A donor with mass ratio 5, m = 1, odd in z: a lower bound from the local energy, built term by term

An electron moves at distance r from a charge 1 fixed at the origin, and at distance ρ from the z axis. Its mass is 5 along z and 1 across, so throughout, the z terms of ∇² and of products of gradients are divided by 5. E is the lowest level with angular momentum 1 about the z axis that is odd in z. In the crystal's effective atomic units
  H = −∇²/2 + V, with V = −1/r.
A large variational calculation gives E ≈ −0.0982110 (computed), and the continuum for this symmetry starts at 0. The task is to prove a lower bound without a basis set.

The configurations are 0 ≤ ρ ≤ r. The lowest state is unique and has no nodes beyond those that its symmetry forces, so it is χ times a function of r and ρ, where χ = (x + iy)z. As ∇²χ = 0, ∇²(χf) = χΔf, where Δf = ∇²f + 2∇χ·∇f/χ. Then
  |∇r|² = 1/5 + 4ρ²/(5r²), |∇ρ|² = 1, ∇r·∇ρ = ρ/r, Δr = 22/(5r) − 4ρ²/(5r³), Δρ = 3/ρ.

The local energy of φ = χ exp(−S) is
  W = Hφ/φ = V + ΔS/2 − |∇S|²/2.
For any state ψ of this form, integration by parts gives ⟨ψ|H − W|ψ⟩ = ∫|∇ψ − ψ∇φ/φ|²/2 ≥ 0, so E ≥ inf W (Barta's inequality). Here S must be finite inside the region. It may have cusps, but no kink across a surface, which would add a delta function to W. W is concave in the coefficients of S, so optimizing them is a convex problem with one constraint for each configuration, and only a few constraints are active. Adding a multiple of f to S changes W at the rate Δf/2 − ∇S·∇f. It can raise the best bound by at most its coefficient times the sum of these rates, weighted by the active constraints' Lagrange multipliers. Limits are for ε → 0⁺. Where W diverges, the constraint is that its leading coefficient is not negative, and the rates are those of that coefficient. The rates use the printed coefficients. Multipliers and optimized values are only computed. The multipliers add up to 1, apart from those where W diverges, and negligible ones are left out. “Proved” means that W ≥ the bound, with its denominators cleared, was verified rigorously for all configurations by Bernstein subdivision. Proved bounds are rounded down, and the gaps and their percentages come from the bounds and E as printed.

Start with S = αr, for which
  W = (11α − 5)/(5r) − 2αρ²/(5r³) − α²/10 − 2α²ρ²/(5r²).
With α = 0.56, E ≥ −0.157 is proved, which leaves a gap of 0.059 to the computed E.
At the optimum, the active constraints are:
  (1) r = 5, ρ = 5 (perpendicular to the axis): W = −α²/2 + 9α/25 − 1/5, multiplier 1
  (2) r = ε, ρ = ε (at the origin, perpendicular to the axis): εW → 9α/5 − 1, multiplier 0.11
Constraint (1) lies on r = ρ, where
  W = (9α − 5)/(5ρ) − α²/2.

Each new term comes from a scan of simple ones, with constants sized from the variational wave function. Every candidate in turn is added, with all the coefficients roughly optimized, and one is picked by how much of the gap it closes, with a penalty for a long Δf. The other candidates shown are sampled afterwards, favouring those that gain, but leaving out any that beat it or nearly tie. Pairs of the candidates shown are tried too, though some may be skipped. A pair is kept only if it looks clearly better than those tried that include the term picked and have no tiny coefficient. The search also tries dropping a term that it added earlier, or changing any constant in it. These tries are reported only when they are adopted.

Round 1. About 60 candidates are tried for a term βf, including these:
  f = ρ²/(r(2 + r)), Δf = 8/(r(2 + r)) − 8ρ²/(r³(2 + r)) + 12ρ⁴/(5r⁵(2 + r)) − 8ρ²/(r²(2 + r)²) + 12ρ⁴/(5r⁴(2 + r)²) + 2ρ²/(5r(2 + r)³) + 8ρ⁴/(5r³(2 + r)³).
  f = ln(2 + ρ), Δf = 3/(ρ(2 + ρ)) − 1/(2 + ρ)². It makes εW → 3β/4 at r = 5 + ε, ρ = ε, so β ≥ 0.
  f = ρ²/r, Δf = 8/r − 8ρ²/r³ + 12ρ⁴/(5r⁵).
  f = ρ²/(2 + r), Δf = 8/(2 + r) − 42ρ²/(5r(2 + r)²) + 4ρ⁴/(5r³(2 + r)²) + 8ρ⁴/(5r²(2 + r)³) + 2ρ²/(5(2 + r)³).
  f = ρ⁴/(2 + r)³, Δf = 24ρ²/(2 + r)³ − 186ρ⁴/(5r(2 + r)⁴) + 12ρ⁶/(5r³(2 + r)⁴) + 48ρ⁶/(5r²(2 + r)⁵) + 12ρ⁴/(5(2 + r)⁵).
The rates are left out, because not all their weighted sums are reliable.
With all the coefficients optimized again:
  f | best β | bound
  ρ²/(r(2 + r)) | no gain (meaning under about 1% of what is left to gain)
  ln(2 + ρ) | no gain
  ρ²/r | −0.088 | −0.139
  ρ²/(2 + r) | −0.40 | −0.120
  ρ⁴/(2 + r)³ | −0.72 | −0.142
Some of their pairs, including the one that looked best, as βf + γg:
  f | g | best β, γ | bound
  ρ²/(r(2 + r)) | ρ⁴/(2 + r)³ | −0.44, −0.51 | −0.120
  ρ²/r | ρ²/(2 + r) | −0.083, −0.25 | −0.118
  ρ²/(2 + r) | ρ⁴/(2 + r)³ | −0.40, −0.13 | −0.116
  ρ²/r | ρ⁴/(2 + r)³ | −0.24, −0.22 | −0.107
Keep ρ²/r and ρ⁴/(2 + r)³, so that S = αr + βρ²/r + γρ⁴/(2 + r)³.
With γ = −0.22, β = −0.24 and α = 0.891, E ≥ −0.1066 is proved, which leaves a gap of 0.0084.
At the optimum, the active constraints are:
  (1) r = 4, ρ = 4 (perpendicular to the axis): multiplier 0.58
  (2) r = 7, ρ = 4.8 (at 43° to the axis): multiplier 0.42
  (3) r = ε, ρ = 0 (at the origin, along the axis): εW → 2.2α + 4β − 1, multiplier 0.02

Round 2. About 55 candidates are tried for a term δf, including these:
  f = ρ²/(10 + r²), Δf = 8/(10 + r²) − 86ρ²/(5(10 + r²)²) + 8r²ρ²/(5(10 + r²)³) + 32ρ⁴/(5(10 + r²)³).
  f = ρ³/r², Δf = 15ρ/r² − 98ρ³/(5r⁴) + 32ρ⁵/(5r⁶).
  f = ρ², Δf = 8. It makes ε²W → −2δ² at r = 1/ε, ρ = 1/ε, so δ = 0.
  f = ρ⁶/r⁵, Δf = 48ρ⁴/r⁵ − 76ρ⁶/r⁷ + 28ρ⁸/r⁹.
  f = ρ⁴/(50 + r²), Δf = 24ρ²/(50 + r²) − 126ρ⁴/(5(50 + r²)²) + 8r²ρ⁴/(5(50 + r²)³) + 32ρ⁶/(5(50 + r²)³). It makes ε²W → −2δ² at r = 1/ε, ρ = 1/ε, so δ = 0.
  f = ρ⁴/(r³(5 + r)), Δf = 24ρ²/(r³(5 + r)) − 174ρ⁴/(5r⁵(5 + r)) + 12ρ⁶/(r⁷(5 + r)) − 56ρ⁴/(5r⁴(5 + r)²) + 28ρ⁶/(5r⁶(5 + r)²) + 2ρ⁴/(5r³(5 + r)³) + 8ρ⁶/(5r⁵(5 + r)³).
  f = rρ²/(100 + r²), Δf = 8r/(100 + r²) + 42ρ²/(5r(100 + r²)) − 4ρ⁴/(5r³(100 + r²)) − 18rρ²/(100 + r²)² − 16ρ⁴/(5r(100 + r²)²) + 8r³ρ²/(5(100 + r²)³) + 32rρ⁴/(5(100 + r²)³).
With all the coefficients optimized again:
  f | rates at (1), (2), (3) | weighted sum | best δ | bound
  ρ²/(10 + r²) | −0.053, 0.0079, 0 | −0.027 | −0.35 | −0.1010
  ρ³/r² | −0.30, 0.17, 0 | −0.10 | −0.10 | −0.1031
  ρ⁶/r⁵ | −0.52, 0.20, 0 | −0.22 | −0.032 | −0.1027
  ρ⁴/(r³(5 + r)) | −0.045, 0.014, 0 | −0.020 | −0.33 | −0.1026
  rρ²/(100 + r²) | 0.026, 0.077, 0 | 0.047 | 0.088 | −0.1037
Keep ρ²/(10 + r²), so that S = αr + βρ²/r + γρ⁴/(2 + r)³ + δρ²/(10 + r²).
With δ = −0.35, γ = −0.212, β = −0.174 and α = 0.835, E ≥ −0.1011 is proved, which leaves a gap of 0.0029.
At the optimum, the active constraints are:
  (1) r = 5.44, ρ = 3.75 (at 44° to the axis): multiplier 0.504
  (2) r = 7, ρ = 7 (perpendicular to the axis): multiplier 0.36
  (3) r = 2.3, ρ = 2.3 (perpendicular to the axis): multiplier 0.13
  (4) r = 2.2, ρ = 0 (along the axis): W = −α²/10 + α + 20β/11 + 100δ/371 − 5/11, multiplier 0.006
Constraint (4) lies on ρ = 0, where
  W = (11α + 20β − 5)/(5r) − α²/10 + 4δ/(10 + r²).

Round 3. About 50 candidates are tried for a term ηf, including these:
  f = ln(20 + ρ), Δf = 3/(ρ(20 + ρ)) − 1/(20 + ρ)². It makes εW → 3η/40 at r = 5 + ε, ρ = ε, so η ≥ 0.
  f = ρ²/(100 + r²), Δf = 8/(100 + r²) − 86ρ²/(5(100 + r²)²) + 8r²ρ²/(5(100 + r²)³) + 32ρ⁴/(5(100 + r²)³).
  f = ln(3 + r² − ρ²), Δf = 2(9 + r² − ρ²)/(5(3 + r² − ρ²)²).
  f = ρ⁶/r⁵.
With all the coefficients optimized again:
  f | rates at (1), (2), (3), (4) | weighted sum | best η | bound
  ln(20 + ρ) | 0.0046, −0.011, 0.0052, +∞ | +∞ | no gain
  ρ²/(100 + r²) | 0.0111, −0.0195, 0.0126, 0.0382 | 0.00044 | no gain
  ln(3 + r² − ρ²) | −0.047, 0.2, 0.2, −0.049 | 0.074 | 0.038 | −0.09994
  ρ⁶/r⁵ | 0.28, −0.48, −0.51, 0 | −0.098 | −0.0098 | −0.10044
Keep ln(3 + r² − ρ²), so that S = αr + βρ²/r + γρ⁴/(2 + r)³ + δρ²/(10 + r²) + η ln(3 + r² − ρ²).
With η = 0.04, δ = −0.29, γ = −0.188, β = −0.166 and α = 0.801, E ≥ −0.09998 is proved, which leaves a gap of 0.0018.
At the optimum, the active constraints are:
  (1) r = 5.1, ρ = 3.9 (at 50° to the axis): multiplier 0.46
  (2) r = 6.53, ρ = 6.18 (at 71° to the axis): multiplier 0.38
  (3) r = 2.2, ρ = 2.2 (perpendicular to the axis): multiplier 0.09
  (4) r = 1/ε + 5, ρ = 1/ε (far away, perpendicular to the axis): W → −α²/2 − αβ − αγ − β²/2 − βγ − γ²/2, multiplier 0.05
  (5) r = 2, ρ = 0 (along the axis): multiplier 0.02
Constraint (4) lies on r = 1/ε + ℓ, ρ = 1/ε for some ℓ, where
  W → −(α + β + γ)²/2.

Round 4. About 50 candidates are tried for a term ζf, including these:
  f = ρ⁶/r⁵.
  f = ln(10 + r² − ρ²), Δf = 2(30 + r² − ρ²)/(5(10 + r² − ρ²)²).
  f = ρ²/(r(5 + r)), Δf = 8/(r(5 + r)) − 8ρ²/(r³(5 + r)) + 12ρ⁴/(5r⁵(5 + r)) − 8ρ²/(r²(5 + r)²) + 12ρ⁴/(5r⁴(5 + r)²) + 2ρ²/(5r(5 + r)³) + 8ρ⁴/(5r³(5 + r)³).
  f = ρ³/r².
  f = ln(30 + r² − ρ²), Δf = 2(90 + r² − ρ²)/(5(30 + r² − ρ²)²).
  f = ρ, Δf = 3/ρ. It makes εW → 3ζ/2 at r = 5 + ε, ρ = ε, so ζ ≥ 0.
  f = ρ⁴/(20 + r)⁴, Δf = 24ρ²/(20 + r)⁴ − 248ρ⁴/(5r(20 + r)⁵) + 16ρ⁶/(5r³(20 + r)⁵) + 16ρ⁶/(r²(20 + r)⁶) + 4ρ⁴/(20 + r)⁶.
With all the coefficients optimized again:
  f | rates at (1), (2), (3), (4), (5) | weighted sum | best ζ | bound
  ρ⁶/r⁵ | 0.27, −0.25, −0.51, −0.45, 0 | −0.039 | −0.0045 | −0.09984
  ln(10 + r² − ρ²) | −0.0224, 0.00985, 0.06, 0, −0.0124 | −0.0014 | no gain
  ρ²/(r(5 + r)) | 0.00418, −0.0157, −0.0217, 0, 0.286 | −0.00028 | no gain
  ρ³/r² | 0.17, −0.23, −0.10, −0.45, 0 | −0.041 | −0.0041 | −0.09986
  ln(30 + r² − ρ²) | −0.00893, 0.00621, 0.02, 0, −0.00312 | −0.000010 | no gain
  ρ | 0.073, −0.18, 0.17, −0.45, +∞ | +∞ | 0.0024 | −0.09986
  ρ⁴/(20 + r)⁴ | 0.00020, −0.000057, 0.00011, 0, 0 | 0.000080 | 1.0 | −0.09989
Some of their pairs, including the one that looked best, as ζf + κg:
  f | g | best ζ, κ | bound
  ρ⁶/r⁵ | ρ⁴/(20 + r)⁴ | −0.0047, 0.81 | −0.09977
  ln(10 + r² − ρ²) | ln(30 + r² − ρ²) | −0.40, 0.64 | −0.09959
  ρ²/(r(5 + r)) | ρ³/r² | −0.057, −0.0061 | −0.09985
  ln(10 + r² − ρ²) | ρ²/(r(5 + r)) | −0.025, −0.013 | −0.09993
Keep ln(10 + r² − ρ²) and ln(30 + r² − ρ²), so that S = αr + βρ²/r + γρ⁴/(2 + r)³ + δρ²/(10 + r²) + η ln(3 + r² − ρ²) + ζ ln(10 + r² − ρ²) + κ ln(30 + r² − ρ²).
With κ = 0.6, ζ = −0.38, η = 0.125, δ = −0.32, γ = −0.184, β = −0.153 and α = 0.7832, E ≥ −0.09962 is proved, which leaves a gap of 0.0014.
At the optimum, the active constraints are:
  (1) r = 6.17, ρ = 5.84 (at 71° to the axis): multiplier 0.53
  (2) r = 6.7, ρ = 5 (at 48° to the axis): multiplier 0.28
  (3) r = 3.7, ρ = 2.6 (at 45° to the axis): multiplier 0.11
  (4) r = 1.9, ρ = 1.9 (perpendicular to the axis): multiplier 0.06
  (5) r = 2, ρ = 0 (along the axis): multiplier 0.02

Round 5. About 45 candidates are tried for a term νf, including these:
  f = r²ρ²/(50 + r²), Δf = 8r²/(50 + r²) + 86ρ²/(5(50 + r²)) − 94r²ρ²/(5(50 + r²)²) − 32ρ⁴/(5(50 + r²)²) + 8r⁴ρ²/(5(50 + r²)³) + 32r²ρ⁴/(5(50 + r²)³). It makes ε²W → −2ν² at r = 1/ε, ρ = 1/ε, so ν = 0.
  f = ln(5 + ρ), Δf = 3/(ρ(5 + ρ)) − 1/(5 + ρ)². It makes εW → 3ν/10 at r = 5 + ε, ρ = ε, so ν ≥ 0.
  f = ρ⁴/(r³(2 + r)), Δf = 24ρ²/(r³(2 + r)) − 174ρ⁴/(5r⁵(2 + r)) + 12ρ⁶/(r⁷(2 + r)) − 56ρ⁴/(5r⁴(2 + r)²) + 28ρ⁶/(5r⁶(2 + r)²) + 2ρ⁴/(5r³(2 + r)³) + 8ρ⁶/(5r⁵(2 + r)³).
  f = ρ³/r, Δf = 15ρ/r − 10ρ³/r³ + 12ρ⁵/(5r⁵). It makes ε²W → −2ν² at r = 1/ε, ρ = 1/ε, so ν = 0.
  f = ρ²/(50 + r²), Δf = 8/(50 + r²) − 86ρ²/(5(50 + r²)²) + 8r²ρ²/(5(50 + r²)³) + 32ρ⁴/(5(50 + r²)³).
  f = ln(5 + r), Δf = 22/(5r(5 + r)) − 4ρ²/(5r³(5 + r)) − 1/(5(5 + r)²) − 4ρ²/(5r²(5 + r)²).
With all the coefficients optimized again:
  f | rates at (1), (2), (3), (4), (5) | weighted sum | best ν | bound
  ln(5 + ρ) | −0.020, −0.0043, 0.030, 0.030, +∞ | +∞ | 0.13 | −0.09949
  ρ⁴/(r³(2 + r)) | −0.026, 0.011, 0.062, −0.14, 0 | −0.012 | −0.052 | −0.09928
  ρ²/(50 + r²) | −0.019, 0.0023, 0.030, 0.030, 0.074 | −0.0028 | −0.014 | −0.09956
  ln(5 + r) | −0.0154, −0.00362, 0.0241, 0.0528, 0.132 | −0.00072 | no gain
Keep ρ⁴/(r³(2 + r)), so that S = αr + βρ²/r + γρ⁴/(2 + r)³ + δρ²/(10 + r²) + η ln(3 + r² − ρ²) + ζ ln(10 + r² − ρ²) + κ ln(30 + r² − ρ²) + νρ⁴/(r³(2 + r)).
With ν = −0.05, κ = 0.7, ζ = −0.25, η = 0.08, δ = −0.17, γ = −0.1426, β = −0.1517 and α = 0.7395, E ≥ −0.09932 is proved, which leaves a gap of 0.0011.

So far, S = 0.7395r − 0.1517ρ²/r − 0.1426ρ⁴/(2 + r)³ − 0.17ρ²/(10 + r²) + 0.08 ln(3 + r² − ρ²) − 0.25 ln(10 + r² − ρ²) + 0.7 ln(30 + r² − ρ²) − 0.05ρ⁴/(r³(2 + r))
gives E ≥ −0.09932. The gap is 1.9% of the first one, and 1.1% of the binding energy. Optimized, all the terms give −0.09928, and leaving out one that was added earlier would give:
  without ρ²/r: −0.1033
  without ρ⁴/(2 + r)³: −0.128
  without ρ²/(10 + r²): −0.1021
  without ln(3 + r² − ρ²): −0.09986
  without ln(10 + r² − ρ²): −0.09951
  without ln(30 + r² − ρ²): −0.09974

The search went further. Those steps are left out, as each gained little or was not proved, but they did lead to a better bound. The best one proved is E ≥ −0.0992, which leaves a gap of 0.00099, and comes from
  S = 0.7416r − 0.1545ρ²/r − 0.143ρ⁴/(2 + r)³ − 0.16ρ²/(10 + r²) + 0.054 ln(3 + r² − ρ²) − 0.17 ln(10 + r² − ρ²) + 0.6 ln(30 + r² − ρ²) − 0.06ρ⁴/(r³(2 + r)) + 0.04 ln(100 + ρ²).